Ground-state conditions on ⟨X⟩ for the transverse-field Ising ferromagnet on the boracite net, h = 1

Spins 1/2 with Pauli matrices X, Y, Z sit on the infinite boracite net (four- and three-coordinated sites). Its 3D cell has seven sites (A1 to A3, B1 to B4), and B4(1,0,0) is B4 shifted by (1,0,0) cells. Each cell's twelve bonds are equivalent, with J = −1: A1–B1, A1–B2, A1–B3, A1–B4(1,0,0), A2–B1, A2–B2(−1,−1,0), A2–B3(0,−1,0), A2–B4, A3–B1(0,0,1), A3–B2(−1,0,1), A3–B3, A3–B4.
H = Σ J ZᵢZⱼ − h Σ Xᵢ counts each bond once, with h = 1. Bound x(A), the mean of ⟨X⟩ over the A sites, from both sides, for every periodic state that has the least energy per site, e.

Bounds and ranges are rounded outwards (lower ends down, upper ends up). Widths and percentages come from the printed numbers.

Let z be the mean of ⟨ZZ⟩ over the bonds and x(A), x(B) those of ⟨X⟩ over each letter's sites. Then e = −(12/7)z − (3/7)x(A) − (4/7)x(B). A ground state is stationary, ⟨[H, O]⟩ = 0 for any local O. It is also stable, ⟨P†[H, P]⟩ ≥ 0, as no local operator P can lower its energy (Bratteli–Kishimoto–Robinson). Both conditions are linear in the state, so they survive averaging over symmetries.

Call A1 site 0 and its neighbours B1, B2, B3, B4(1,0,0) sites 1 to 4. Then
  [H, Z₀]/2i = Y₀
  [H, Y₀]/2i = −Z₀ + X₀Z₁ + X₀Z₂ + X₀Z₃ + X₀Z₄
For P = aZ₀ + ibY₀, stability reads a²(x(A)) + 2ab(1) + b²(x(A) + 4z) ≥ 0 for all real a and b. So x(A) > 0 and, since |⟨ZZ⟩| ≤ 1, the determinant gives x(A)² + 4x(A) ≥ 1. That alone proves x(A) ≥ 0.236.
Stationarity of Y₀Z₁, with equivalent strings merged, is
  x(A) + ⟨Y₀Y₁⟩ − z + 2⟨X₀Z₁Z₂⟩ + ⟨X₀Z₁Z₃⟩ = 0.

Any state bounds e from above. These repeat a unit along the given cell vectors, perhaps with commuting or disjoint gates on top, so that interval arithmetic can evaluate them on the infinite lattice.
optimized unit | repeated by | e ≤
seven unentangled spins | (1,0,0) (0,1,0) (0,0,1) | −1.8626
seven spins with 12 commuting gates exp(−iθSᶻSᶻ), one a bond, in local axes | (1,0,0) (0,1,0) (0,0,1) | −1.8638
two 14-site clusters | (1,1,−2) (1,0,1) (0,1,1) | −1.8634
two 14-site clusters joined by four 4-site and four 3-site gates | (1,0,0) (0,2,0) (0,0,2) | −1.8638

The matrix ⟨P†Q⟩ over any list of operators is positive semidefinite in every state. A ground state averaged over symmetries keeps its energy, so entries can be equated under translations and 24 point operations, and many vanish or coincide by spin symmetries and time reversal. Optimizing over the remaining entries, or moments, is a semidefinite program, whose dual certificate is verified in interval arithmetic. Lists are centred on A1 and B1, with 1 included, and reach is the sum of an operator's sites' distances from the centre, in bonds. This positivity uses X, Y, Z to reach 3 (99+84); H's own bond strings to reach 3 (12+12); other Pauli strings on bonds to reach 1 (32+24); products of spins two steps apart to reach 2 (126+108). Stability uses X, Y, Z to reach 3 (99+84); bond strings to reach 1 (36+27). The equations come from those short products O of two listed operators whose commutator needs no new moment. Each row minimizes and maximizes x(A), and also e where no trial energy is assumed.
row | constraints | moments | equations | x(A) | width, of the possible 2 | e | seconds for x(A)
1 | positivity, and e at most the unentangled state's | 912 | 0 | 0.213 to 0.317 | 5.2% | ≥ −1.8650 | 3
2 | positivity, and e at most the best trial state's | 912 | 0 | 0.229 to 0.301 | 3.6% | ≥ −1.8650 | 4
3 | positivity and stationarity, with no trial state | 912 | 21 | −0.964 to 0.964 | 96% | −1.8648 to 1.8648 | 2
4 | row 3, and stability for P on one site | 912 | 21 | 0.255 to 0.828 | 29% | −1.8648 to −1.0321 | 3
5 | row 3, and stability for sums of one-site operators | 1073 | 79 | 0.256 to 0.770 | 26% | −1.8648 to −1.1355 | 4
6 | row 5, with bond strings in those sums | 1477 | 193 | 0.261 to 0.719 | 23% | −1.8647 to −1.2899 | 10
7 | row 6 without stationarity | 1477 | 0 | 0.261 to 0.739 | 24% | −1.8648 to −1.2607 | 9
8 | row 6, and e at most the best trial state's | 1477 | 193 | 0.261 to 0.268 | 0.35% | ≥ −1.8647 | 10
9 | row 8 with longer lists | 3592 | 286 | 0.261 to 0.265 | 0.20% | ≥ −1.8641 | 79

Row 9 takes H's own bond strings to reach 7 (72+72); other Pauli strings on bonds to reach 3 (96+96); three-spin products to reach 2 (162+81) for positivity. The trial energy alone (row 2) leaves a window of 0.072, stability and stationarity alone (row 6) leave 0.458, and together (row 8) they leave 0.007. With no wavefunction at all, the conditions prove e ≤ −1.2899, which is weaker than even the unentangled state.

The rows' certificates aren't printed. Row 9 gives the best lower bound on e, and a trial state the best upper one. So −1.8641 ≤ e ≤ −1.8638. Quantum Monte Carlo on 1512 sites at temperature 1/10 gives an uncertified −1.8638 ± 0.0003.
The result is 0.261 ≤ x(A) ≤ 0.265, from row 9. The unentangled state has 0.256, which is ruled out, and the best trial state has 0.261. Row 8 also bounds other symmetry-averaged means:
mean | proved range
z | 0.908 to 0.912
x(B) | 0.330 to 0.337
ZZ on A1–A2 (2 steps apart) | 0.925 to 0.931
ZZ on A1–B4 (3 steps apart) | 0.904 to 0.911
ZZ on A1–B1(0,1,0) (3 steps apart) | 0.903 to 0.911
ZZ on A1–A1(1,0,0) (4 steps apart) | 0.923 to 0.933

At other fields, row 6 needs no trial state to give:
h | x(A) | e | width of e's range, relative to its lower end
0.25 | 0.062 to 0.527 | −1.7236 to −0.5952 | 65%
0.5 | 0.126 to 0.611 | −1.7516 to −0.8097 | 54%
0.75 | 0.192 to 0.672 | −1.7985 to −1.0538 | 41%
1.25 | 0.334 to 0.763 | −1.9507 to −1.5199 | 22%
1.5 | 0.412 to 0.803 | −2.0572 to −1.7478 | 15%
2 | 0.584 to 0.869 | −2.3350 to −2.2057 | 5.5%